Proving the ground-state spin of a 2×3 ladder as a hopping varies

The six sites have one orbital each, and the seven bonds are 1–2–3, 4–5–6, 1–4, 2–5 and 3–6. The Hamiltonian is H = −t Σ hᵢⱼ + U Σ nᵢ↑nᵢ↓ + V Σ (nᵢ − 1)(nⱼ − 1), where hᵢⱼ = Σσ (c†ᵢσ cⱼσ + h.c.) hops along a bond. Here t = 1, U = 6 and V = 2 on the bonds, so energies are in units of t.

Let H(λ) be this Hamiltonian with the hopping on 1–2, 2–3 and 4–5 multiplied by λ. E(S) is the finite model's lowest energy with four electrons and total spin S. Which spin is lowest at each point of 0.6 ≤ λ ≤ 2.4?

Lower bounds are rounded down, intervals where the spin is proved are rounded inwards, and those that contain a crossing outwards. Percentages come from the printed intervals.

Values on a grid prove nothing in between, but each E is a minimum of functions linear in λ, and so is concave. It therefore lies above the chord through any two lower bounds, between their points, and below the straight line ⟨H(λ)⟩ of any one trial state, whose slope is that state's hopping energy on the scaled bonds per unit λ. The lower bounds below come from verified Cholesky factorizations (the numbers of multiplets are 105 for S = 0 and 105 for S = 1; 0.2 s in all), and the lines from the lowest state at each point, rounded upwards.

λ | E(0) ≥ | line above E(0) | E(1) ≥ | line above E(1) | other spins ≥
0.6 | −3.9788 | −3.1461 − 1.3876λ | −3.7459 | −3.354 − 0.653λ | −2.6937
0.98 | −4.6274 | −2.6383 − 2.0295λ | −4.6246 | −1.91 − 2.7699λ | −3.0411
1 | −4.6683 | −2.6008 − 2.0674λ | −4.6802 | −1.8932 − 2.7868λ | −3.0612
1.5 | −5.9790 | −1.2001 − 3.1858λ | −6.1601 | −1.5034 − 3.1043λ | −3.6608
1.98 | −7.6961 | −0.0276 − 3.8729λ | −7.6994 | −1.1717 − 3.2967λ | −4.5538
2 | −7.7738 | 0.0067 − 3.8901λ | −7.7654 | −1.1588 − 3.3032λ | −4.5962
2.4 | −9.3842 | 0.5434 − 4.1364λ | −9.1099 | −0.9177 − 3.4134λ | −5.4752

The lines above E(1) from λ = 1 and 1.5 meet at λ ≈ 1.22772, at a height of −5.3146. The nearest rival chord, under E(0), is at −5.2652 there and clears both ends too, so S = 1 on that whole interval. Between λ = 0.98 and 1, the chord under E(1) minus the line −2.6383 − 2.0295λ above E(0) goes from 0.00261 to −0.0124, which gives S = 0 from 0.98 up to 0.9834. Between λ = 1 and 0.98, the chord under E(0) minus the line −1.8932 − 2.7868λ above E(1) goes from 0.0117 to −0.003136, which gives S = 1 from 1 down to 0.985. The points were chosen one at a time, each near the middle of a long stretch that was still open. Using every interval's chords and the lines from its two ends, they decide this much:

point added | proved | share of the range left open
0.6 and 2.4 | S = 0 on (0.6, 0.74) and (2.17, 2.4) | 79%
1.5 | S = 0 on (0.6, 0.77) and (2.09, 2.4); S = 1 on (1.3, 1.76) | 48%
1 | S = 0 on (0.6, 0.95) and (2.09, 2.4); S = 1 on (0.99, 1.76) | 21%
2 | S = 0 on (0.6, 0.955) and (1.989, 2.4); S = 1 on (0.989, 1.969) | 3.0%
0.98 | S = 0 on (0.6, 0.983) and (1.989, 2.4); S = 1 on (0.984, 1.969) | 1.2%
1.98 | S = 0 on (0.6, 0.9834) and (1.9861, 2.4); S = 1 on (0.984, 1.9852) | 0.083%

The singlet and the triplet cross somewhere in 0.9834 ≤ λ ≤ 0.9840. At λ = 0.98 their lines' slopes are −2.0295 and −2.7699, so raising λ favours the triplet. The triplet and the singlet cross somewhere in 1.9852 ≤ λ ≤ 1.9861. At λ = 1.98 their lines' slopes are −3.2967 and −3.8729, so raising λ favours the singlet.